Two qubits with antisymmetric exchange, and one mode with transverse coupling

With Pauli matrices X, Y, Z and an untruncated oscillator a, in units of a's quantum,
H = 0.25(X₁Z₂ − Z₁X₂) + a†a + 0.5(X₁ − X₂)(a + a†).
Bound the ground energy E from below, by sums of squares and by constraints on the ground state's moments.

Bounds are rounded outwards (lower ones down, upper ones up). Gaps and percentages come from the printed numbers, unless stated otherwise.

H is real and commutes with Y₁Y₂(−1)^(a†a). A Ritz state with up to 12 quanta gives E ≤ −1.10556341, which is S ≈ 0.606 below the uncoupled level at −0.500. Dropping the square A†A with A = 0.5(X₁ − X₂) + a leaves −0.5 + 0.5X₁X₂ + 0.25(X₁Z₂ − Z₁X₂), so E ≥ −1.2072, a gap of 0.17 S.

Any other squares A†A may be dropped too, if what remains acts on the qubits alone. Letting A combine a, a† and qubit operators of the same symmetry gives −1.1266, closing 79% of that gap. Further terms in A, the best pair first, with the runners-up in brackets:
X₁X₂a and X₁X₂a†: −1.1075, 98% closed (in their place, the pair with Y₁Y₂a would reach about −1.1174 and that with X₁Z₂a −1.1182).
Y₁Y₂a and Y₁Y₂a†: −1.10589, 99.7% closed (in their place, the pair with Z₁Z₂a would reach about −1.10589 and that with iY₁a −1.10745).

Allowing every A that is linear in the oscillator is the same as minimizing ⟨H⟩ over moments of degree 2 with all ⟨A†A⟩ ≥ 0, and gives −1.10588. An eigenstate also has ⟨[H, O]⟩ = 0, which that optimum violates. Of the most violated cases, these four gain most, with shares from unrounded bounds:
[H, X₁a] = −0.5 + 0.5X₁X₂ − X₁a − 0.5iY₁X₂a has the mean 0.0016. Imposed alone, it closes under 1% of what is left.
[H, X₂a] = 0.5 − 0.5X₁X₂ − X₂a + 0.5iX₁Y₂a has the mean −0.0016. Imposed alone, it closes under 1% of what is left.
[H, iZ₁Y₂a] = 0.5(Y₁Y₂ + Z₁Z₂) + 0.5Z₂a − iZ₁Y₂a + Y₁Y₂a² + Y₁Y₂a†a + Z₁Z₂a² + Z₁Z₂a†a has the mean 0.0016. Imposed alone, it closes under 1% of what is left.
[H, iY₁Z₂a] = −0.5(Y₁Y₂ + Z₁Z₂) − 0.5Z₁a − iY₁Z₂a − Y₁Y₂a² − Y₁Y₂a†a − Z₁Z₂a² − Z₁Z₂a†a has the mean −0.0016. Imposed alone, it closes under 1% of what is left.
A ground state has ⟨O†[H, O]⟩ ≥ 0 as well, since O cannot lower its energy. One case limits the fourth moment:
O = a²: ⟨X₁a†²a − X₂a†²a + 2a†²a²⟩ ≤ 0.

In the table O runs over the products whose commutator fits the degree, and ⟨Oᵢ†[H, Oⱼ]⟩ is a positive matrix.
constraints | moments | lower bound | gap/S | time
degree 2: squares | 27 | −1.10588 | 5.2e-4 | 10 ms
and [H, O] | 27 | −1.10585 | 4.7e-4 | 10 ms
and O†[H, O] | 27 | −1.10585 | 4.7e-4 | 30 ms
degree 4: squares alone | 65 | −1.10588 | 5.2e-4 | 40 ms
and O†[H, O] for O = a² | 65 | −1.105575 | 1.9e-5 | 30 ms
and [H, O] | 65 | −1.1055710 | 1.3e-5 | 30 ms
and O†[H, O] | 65 | −1.10556389* | 7.9e-7 | 0.1 s
*Proved, but the solver was too inaccurate to tell whether these constraints give more.
Squares of degree 4 alone gain nothing, as their quartic terms cannot cancel. The solver's residuals are bounded with the ground state's ‖aᵏψ‖ ≤ 1, which follows from taking those powers for O. Maximizing ⟨H⟩ under the last row's constraints gives E ≤ −1.1055630 with no trial state.

With ⟨H⟩ held below the Ritz bound, the sixth row encloses these moments of the equal mixture of ground states:
moment | first row's optimum (uncertified) | proved
⟨X₁Z₂⟩ | −0.412 | [−0.4117, −0.4114]
⟨Z₁X₂⟩ | 0.412 | [0.4114, 0.4117]
⟨X₁a⟩ | −0.849 | [−0.8492, −0.8489]
⟨X₂a⟩ | 0.849 | [0.8489, 0.8492]
⟨a²⟩ | 0.849 | [0.8489, 0.8492]
⟨a†a⟩ | 0.799 | [0.7981, 0.7985]